Sums of squares for the gap of a 6-state chain with a matrix-product ground state

On an infinite chain with the states |0⟩, |1⟩, |2⟩, |3⟩, |4⟩, |5⟩, Ω has amplitudes ⋯A(s₁)A(s₂)⋯, where
A(0) = [[0,0,0], [0,0,0], [0,1,0]]
A(1) = [[0,0,1], [0,0,0], [0,0,0]]
A(2) = [[1,0,0], [0,−1,0], [0,0,0]]
A(3) = [[0,0,1], [1,0,0], [0,0,0]]
A(4) = [[0,1,0], [0,0,1], [0,0,0]]
A(5) = [[1,0,0], [0,0,0], [0,0,0]]
In H = Σhᵢ, each h projects 2 adjacent sites on the kernel of their density matrix in Ω. Bound the bulk gap Δ.

All bounds are rounded outwards (lower ones down, upper ones up). The percentage width comes from the printed bounds.

The entries of A(s₁)A(s₂) give the 2-site states that occur in Ω:
(1,1): |22⟩ + |25⟩ + |43⟩ + |52⟩ + |55⟩
(1,2): |10⟩ + |24⟩ + |30⟩ − |42⟩ + |54⟩
(1,3): |21⟩ + |23⟩ + |44⟩ + |51⟩ + |53⟩
(2,1): −|23⟩ + |32⟩ + |35⟩
(2,2): |22⟩ + |34⟩ + |40⟩
(2,3): −|24⟩ + |31⟩ + |33⟩
(3,1): |03⟩
(3,2): −|02⟩
(3,3): |04⟩
They span 9 of 36 dimensions. Products of length 2 span all 3×3 matrices and 3 sites have exactly 9 zero-energy states. So on any longer stretch those differ only by their end indices, and Ω is the infinite chain's only one. The range of h, split into the parts P that it does not mix, is the orthogonal complement, spanned by these orthogonal vectors (squared norms in brackets):
P₁: φ₁ = |00⟩ (1); φ₂ = |01⟩ (1); φ₃ = |05⟩ (1); φ₄ = |11⟩ (1); φ₅ = |12⟩ (1); φ₆ = |13⟩ (1); φ₇ = |14⟩ (1); φ₈ = |15⟩ (1); φ₉ = |20⟩ (1); φ₁₀ = |41⟩ (1); φ₁₁ = |45⟩ (1); φ₁₂ = |50⟩ (1)
P₂: φ₁₃ = |10⟩ − |30⟩ (2); φ₁₄ = |31⟩ − |33⟩ (2); φ₁₅ = |42⟩ + |54⟩ (2); φ₁₆ = |10⟩ + |30⟩ + |42⟩ − |54⟩ (4); φ₁₇ = |10⟩ − 4|24⟩ + |30⟩ − 2|31⟩ − 2|33⟩ − |42⟩ + |54⟩ (28)
P₃: φ₁₈ = |21⟩ − |44⟩ (2); φ₁₉ = |32⟩ − |35⟩ (2); φ₂₀ = |51⟩ − |53⟩ (2); φ₂₁ = |21⟩ + |44⟩ − |51⟩ − |53⟩ (4); φ₂₂ = |21⟩ − 4|23⟩ − 2|32⟩ − 2|35⟩ + |44⟩ + |51⟩ + |53⟩ (28)
P₄: φ₂₃ = |25⟩ − |43⟩ (2); φ₂₄ = |34⟩ − |40⟩ (2); φ₂₅ = |52⟩ − |55⟩ (2); φ₂₆ = |25⟩ + |43⟩ − |52⟩ − |55⟩ (4); φ₂₇ = 4|22⟩ − |25⟩ − 2|34⟩ − 2|40⟩ − |43⟩ − |52⟩ − |55⟩ (28)

The transfer map E(X) = ΣA(s)XA(s)ᵀ is [[2,1,2], [1,1,1], [0,1,0]] on X₁₁,X₂₂,X₃₃ and [[−1,1,1], [0,0,0], [0,0,0]] on X₁₂,X₂₃,X₃₁ (likewise transposed). From (x + 1)²x⁶(x − 3) = 0 its top eigenvalue is λ = 3, with left eigenvector L = diag(1, 1, 1) and right R = diag(5, 3, 1). The next in modulus is −1, so the correlation length is 0.910.

Upper bound. Superpose, with phases zˣ = e^(ikx), the states in which site x has B in place of A, where B(0) = e₂₂, B(1) = −e₁₁, B(2) = 3e₁₂, B(3) = −4e₁₁, B(4) = −3e₁₃ − e₂₁, B(5) = 0 in matrix units eᵢⱼ. A term of H feels only the copies with B under it, and each φ with N ≠ 0 contributes:
φ | N = ⟨φ|BA + zAB⟩ | tr(N†LNR)/‖φ‖²
φ₁ | ze₃₂ | 3
φ₄ | −e₁₃ | 1
φ₅ | −e₁₁ | 5
φ₆ | −e₁₃ | 1
φ₇ | −e₁₂ | 3
φ₈ | −e₁₁ | 5
φ₉ | −ze₂₂ | 3
φ₁₀ | −e₂₃ | 1
φ₁₁ | −e₂₁ | 5
φ₁₄ | 3ze₂₁ | 45/2
φ₁₅ | −3ze₁₃ − e₂₁ | 7
φ₁₆ | 3ze₁₃ − e₂₁ | 7/2
φ₁₇ | (4+9z)e₁₃ + (1+6z)e₂₁ | 141/14 + (33/7) cos k
φ₁₈ | e₂₂ | 3/2
φ₁₉ | 3ze₂₂ | 27/2
φ₂₀ | 3ze₁₁ | 45/2
φ₂₁ | 3ze₁₁ − e₂₂ | 12
φ₂₂ | (4+9z)e₁₁ + (−1−6z)e₂₂ | 149/7 + (99/7) cos k
φ₂₃ | e₂₃ | 1/2
φ₂₄ | (−1−z)e₁₂ − 3ze₂₃ | 15/2 + 3 cos k
φ₂₅ | 3ze₁₂ | 27/2
φ₂₆ | −3ze₁₂ − e₂₃ | 7
φ₂₇ | (2+7z)e₁₂ + (1+6z)e₂₃ | 7 + (24/7) cos k
The sum 2469/14 + (177/7) cos k, over λ²tr(LR) = 81, is the energy per site: 235/126 at k = π. Copies 0,1,2,3 sites apart overlap by 43/9, −35/27, 35/81, −35/243, and the Fourier sum of all overlaps is the squared norm per site, 26/3. So Δ ≤ 0.216. The single mode Σₓe^(ikx)(Oₓ − ⟨O⟩)Ω with O = |0⟩⟨0| and k = π gives 15/28. Optimizing B on 1, 2 sites (45, 270 parameters, 0.3 s) gives Δ ≤ 0.213, 0.2036 at k = π.

Lower bounds. Let εₘ be the least nonzero level of m consecutive terms with open ends. Terms more than 1 apart commute, so their products are ≥ 0, and ‖h‖ ≤ 1. Squaring the block and adding its translates, as Knabe did, then gives Δ ≥ (mεₘ − 1)/(m − 1), which no length below makes positive. More flexibly, a semidefinite program makes Σᵢⱼhᵢhⱼ/(m − |i − j|) − γΣhᵢ/m + Y⊗1 − 1⊗Y ≥ 0 on the block, where Y acts on the excited states of m − 1 terms, within each class of strings that they connect. Over all translates Y cancels and only distant products are missing, so H² ≥ γH and Δ ≥ γ.
m | largest matrix | εₘ ≥ | unknowns in Y | γ | seconds
2 | 44 | 0.2440 | 57 | 0.0786 | 0.2
3 | 264 | 0.2049 | 2898 | 0.1991 | 18

What mattered at m = 2. Each version of that inequality is limited by a worst block state (uncertified), whose products at distance 0, 1, … add up to about the best γ, in units of its energy.
version | % of its energy in the leading parts of h | products by distance | γ
Y = 0 | P₁: 50, P₂: 17, P₃: 17, P₄: 17 (100% in all before rounding) | 1.000, −1.512 | none
full | P₁: 31, P₃: 24, P₂: 23, P₄: 22 | 1.0000, −0.9214 | 0.0786
The best trial state puts 24, 22, 35, 19% of its energy in P₁, P₂, P₃, P₄.

So 0.1991 ≤ Δ ≤ 0.2036, a width of 2.2% of the upper bound. A ring of 5 sites has gap 0.256 (uncertified), but these bounds are for the infinite chain.